Landau levels with both Rashba and Dresselhaus coupling

An electron in the continuum plane has H = ½π² + (σ_xπ_y − σ_yπ_x) + 0.8(σ_xπ_x − σ_yπ_y) + 0.25σ_z, with π = p + 0.25(−y, x) for a field B = 0.5, Pauli matrices σ and ħ = m = e = 1. With n the Landau index, the parity (−1)ⁿσ_z is conserved. Enclose E, the lowest Landau level of parity +1.

Bounds, including intermediate ones, are rounded outwards (lower ones down, upper ones up). Relative gaps come from the printed numbers.

The state (n, σ_z) has energy ½(n + ½) + 0.25σ_z. The Rashba term joins (n, ↑) to (n + 1, ↓), with the squared element 2·0.5·1²(n + 1) = (n + 1). The Dresselhaus term joins (n, ↓) to (n + 1, ↑), with 0.64(n + 1). The sector is a chain with energies aᵢ and bonds bᵢ from i to i + 1:
i | n, spin | aᵢ | bᵢ²
0 | 0, ↑ | 0.5 | 1
1 | 1, ↓ | 0.5 | 1.28
2 | 2, ↑ | 1.5 | 3
3 | 3, ↓ | 1.5 | 2.56
4 | 4, ↑ | 2.5 | 5
5 | 5, ↓ | 2.5 | 3.84
6 | 6, ↑ | 3.5 | 7
7 | 7, ↓ | 3.5 | 5.12
8 | 8, ↑ | 4.5 | 9
9 | 9, ↓ | 4.5 | 6.4
10 | 10, ↑ | 5.5 | 11
11 | 11, ↓ | 5.5 | 7.68
12 | 12, ↑ | 6.5 | 13
13 | 13, ↓ | 6.5 | 8.96

Completing the square on the lowering operator leaves 0.25 + 0.25 − 2 = −1.5 for ↑ and 0.25 − 0.25 − 1.28 = −1.28 for ↓, so H ≥ −1.5.

Cutting the chain gives upper bounds. For lower bounds, Cauchy–Schwarz trades each bond b of the tail for shifts −w and −b²/w of its two sites. If the tail then stays above ε, there are at most as many levels below ε as negative pivots dᵢ = aᵢ − ε − bᵢ²/dᵢ₊₁.

Keep 6 sites, with w alternating between 1.4 and 2.1 from b₅ on. Site 6 becomes 3.5 − 2.1 − 3.84/1.4 ≥ −1.35, and site 7 becomes 3.5 − 1.4 − 7/2.1 ≥ −1.24. Every two sites these rise by 0.086 and 0.048. At ε = −1.40:
  d₅ = 3.9 − 1.4 ≈ 2.50
  d₄ = 3.9 − 5/2.50 ≈ 1.90
  d₃ = 2.9 − 2.56/1.90 ≈ 1.55263
  d₂ = 2.9 − 3/1.55263 ≈ 0.9678
  d₁ = 1.9 − 1.28/0.9678 ≈ 0.577
  d₀ = 1.9 − 1/0.577 ≈ 0.17
With no negative pivots, E ≥ −1.40. The plain cut at ε = −1.27 has
  d₅ = 3.77
  d₄ = 3.77 − 5/3.77 ≈ 2.4437
  d₃ = 2.77 − 2.56/2.4437 ≈ 1.7224
  d₂ = 2.77 − 3/1.7224 ≈ 1.028
  d₁ = 1.77 − 1.28/1.028 ≈ 0.525
  d₀ = 1.77 − 1/0.525 ≈ −0.13
With one negative pivot, E ≤ −1.27.

Keep 12 sites, with w alternating between 1.4 and 2.1 from b₁₁ on. Site 12 becomes 6.5 − 2.1 − 7.68/1.4 ≥ −1.08572, and site 13 becomes 6.5 − 1.4 − 13/2.1 ≥ −1.09048. Every two sites these rise by 0.086 and 0.048. At ε = −1.38004:
  d₁₁ = 6.88004 − 1.4 ≈ 5.48004
  d₁₀ = 6.88004 − 11/5.48004 ≈ 4.8728
  d₉ = 5.88004 − 6.4/4.8728 ≈ 4.5666
  d₈ = 5.88004 − 9/4.5666 ≈ 3.9092
  d₇ = 4.88004 − 5.12/3.9092 ≈ 3.5703
  d₆ = 4.88004 − 7/3.5703 ≈ 2.9194
  d₅ = 3.88004 − 3.84/2.9194 ≈ 2.5647
  d₄ = 3.88004 − 5/2.5647 ≈ 1.9305
  d₃ = 2.88004 − 2.56/1.9305 ≈ 1.55396
  d₂ = 2.88004 − 3/1.55396 ≈ 0.94949
  d₁ = 1.88004 − 1.28/0.94949 ≈ 0.53195
  d₀ = 1.88004 − 1/0.53195 ≈ 0.00016
With no negative pivots, E ≥ −1.38004. The plain cut at ε = −1.37959 has
  d₁₁ = 6.87959
  d₁₀ = 6.87959 − 11/6.87959 ≈ 5.2806575
  d₉ = 5.87959 − 6.4/5.2806575 ≈ 4.66761971
  d₈ = 5.87959 − 9/4.66761971 ≈ 3.95141235
  d₇ = 4.87959 − 5.12/3.95141235 ≈ 3.58385077
  d₆ = 4.87959 − 7/3.58385077 ≈ 2.92638367
  d₅ = 3.87959 − 3.84/2.92638367 ≈ 2.56739022
  d₄ = 3.87959 − 5/2.56739022 ≈ 1.93208706
  d₃ = 2.87959 − 2.56/1.93208706 ≈ 1.55459795
  d₂ = 2.87959 − 3/1.55459795 ≈ 0.9498306
  d₁ = 1.87959 − 1.28/0.9498306 ≈ 0.531981
  d₀ = 1.87959 − 1/0.531981 ≈ −0.00018
With one negative pivot, E ≤ −1.37959.

In exact arithmetic, with gaps relative to the cyclotron energy 0.5:
sites | first w | lower | upper | relative gap | seconds
1 | 2 | −1.6 | 0.6 | 4.4 | 0.03
2 | 1.4 | −1.43 | −0.49 | 1.9 | 0.04
3 | 2 | −1.42 | −0.81 | 1.2 | 0.03
4 | 1.4 | −1.41 | −1.06 | 0.70 | 0.04
5 | 2 | −1.41 | −1.18 | 0.46 | 0.05
6 | 1.4 | −1.40 | −1.27 | 0.26 | 0.03
8 | 1.4 | −1.384 | −1.356 | 0.056 | 0.03
10 | 1.4 | −1.3805 | −1.3761 | 0.0088 | 0.04
12 | 1.4 | −1.38004 | −1.37959 | 9.0e-4 | 0.04
15 | 2 | −1.3799913 | −1.3799836 | 1.5e-5 | 0.04
18 | 1.3 | −1.379991176 | −1.379991120 | 1.1e-7 | 0.04
22 | 1.3 | −1.37999117547 | −1.37999117542 | 1.0e-10 | 0.04

The eigenstate's weights on sites 0 to 11 are about 0.0384, 0.1358, 0.1928, 0.2396, 0.1645, 0.1250, 0.0563, 0.0309, 0.0103, 0.0044, 0.0012 and 4.2e-4, with the rest further along (uncertified). The unrounded weights of all sites give ⟨σ_z⟩ ≈ −0.072.

The first three levels of each parity:
parity | level | lower | upper
+1 | 1 | −1.38000 | −1.37999
+1 | 2 | −0.88595 | −0.88594
+1 | 3 | −0.39053 | −0.39052
−1 | 1 | −1.37966 | −1.37965
−1 | 2 | −0.88407 | −0.88406
−1 | 3 | −0.39499 | −0.39498
The ground level has parity +1, and the first gap lies between 0.00033 and 0.00035, against 0.5 without spin–orbit coupling.